Ground state of 7 logarithmic charges on the real line beside 1 fixed charge

7 classical unit charges move on the real line, with the pair energy −ln|x − x′|. Each also has the energy U(x) = x²/2 − 2x − 2 ln|x|, from a displaced harmonic trap and a charge 2 fixed at 0. Find the lowest energy E₀, and how many charges lie on each side of 0.

Bounds, including the cost of any other n, are rounded outwards (lower ones down, upper ones up). Gaps come from the printed bounds.

With the order fixed, and the number n of charges left of 0, every term is convex, so the energy lies above its tangent plane and a stationary point is that sector's minimum. Following Stieltjes, let y = Π(x − x_i). The force on x_i from the other mobile charges is y″/(2y′), and must equal U′ = x − 2 − 2/x. So xy″ + (−2x² + 4x + 4)y′ vanishes at all 7 zeros of y, and is a multiple of y. The leading power fixes the factor as −14x + λ, with λ still free.

Moving −14xy to the left leaves a tridiagonal eigenvalue problem for λ:
1 ↦ 14x
x ↦ 12x² + 4x + 4
x² ↦ 10x³ + 8x² + 10x
x³ ↦ 8x⁴ + 12x³ + 18x²
x⁴ ↦ 6x⁵ + 16x⁴ + 28x³
x⁵ ↦ 4x⁶ + 20x⁵ + 40x⁴
x⁶ ↦ 2x⁷ + 24x⁶ + 54x⁵
x⁷ ↦ 28x⁷ + 70x⁶
The leading minors of λ minus this matrix, by the three-term recursion, are
λ
λ² − 4λ − 56
λ³ − 12λ² − 144λ + 448
λ⁴ − 24λ³ − 180λ² + 2896λ + 4704
λ⁵ − 40λ⁴ − 20λ³ + 8464λ² − 9376λ − 175616
λ⁶ − 60λ⁵ + 540λ⁴ + 14624λ³ − 135456λ² − 683136λ + 2383360
λ⁷ − 84λ⁶ + 1764λ⁵ + 10304λ⁴ − 482112λ³ + 739584λ² + 20803840λ − 19267584
λ⁸ − 112λ⁷ + 3976λ⁶ − 30688λ⁵ − 846224λ⁴ + 12191360λ³ + 19059328λ² − 506136064λ + 205821952

The last has 8 real roots. Each gives a y with a different n, as isolating its zeros in interval arithmetic shows, so every sector is covered. Σx and E use the unrounded zeros.
λ | Σx | zeros | n | E, at least
−13.43 | 20.715 | 0.834, 1.512, 2.192, 2.886, 3.608, 4.388, 5.296 | 0 | −26.7461
−6.638 | 17.319 | −1.21, 1.156, 1.918, 2.66, 3.417, 4.223, 5.155 | 1 | −27.721941
0.415 | 13.793 | −1.588, −0.768, 1.547, 2.382, 3.191, 4.034, 4.995 | 2 | −25.9038
8.078 | 9.961 | −1.886, −1.117, −0.522, 1.986, 2.899, 3.8, 4.802 | 3 | −21.3068
16.481 | 5.76 | −2.148, −1.407, −0.831, −0.377, 2.474, 3.491, 4.559 | 4 | −13.7879
25.625 | 1.188 | −2.388, −1.667, −1.102, −0.644, −0.286, 3.037, 4.238 | 5 | −3.1421
35.476 | −3.738 | −2.611, −1.906, −1.35, −0.89, −0.515, −0.226, 3.761 | 6 | 10.8810
45.993 | −8.997 | −2.822, −2.129, −1.58, −1.121, −0.737, −0.423, −0.184 | 7 | 28.6162
Each sector attains its E, so −27.721941 ≤ E₀ ≤ −27.721940, with n = 1. Any other n costs at least 0.97 more. For n = 1, y ≈ x⁷ − 17.32x⁶ + 115.2x⁵ − 355.4x⁴ + 429.8x³ + 194.0x² − 881.3x + 531.1.

Cluster bounds, for comparison. Averaging over all subsets of m charges, E is 42/(m(m − 1)) times the mean energy of a subset in the weaker field tU, with t = (m − 1)/6. The same equation gives a subset's minimum. The last column is the gap per pair, relative to the unit coupling.
m | t | best positions | minimum | factor | lower bound | gap
2 | 1/6 | 1.42, 4.439 | −1.86153 | 21 | −39.093 | 54%
3 | 1/3 | 1.158, 2.878, 4.801 | −4.78319 | 7 | −33.483 | 27%
4 | 1/2 | −1.178, 1.754, 3.186, 4.73 | −8.89289 | 7/2 | −31.126 | 16%
5 | 2/3 | −1.194, 1.461, 2.561, 3.675, 4.922 | −14.15205 | 21/10 | −29.720 | 9.5%
6 | 5/6 | −1.204, 1.279, 2.178, 3.065, 3.994, 5.056 | −20.43683 | 7/5 | −28.612 | 4.2%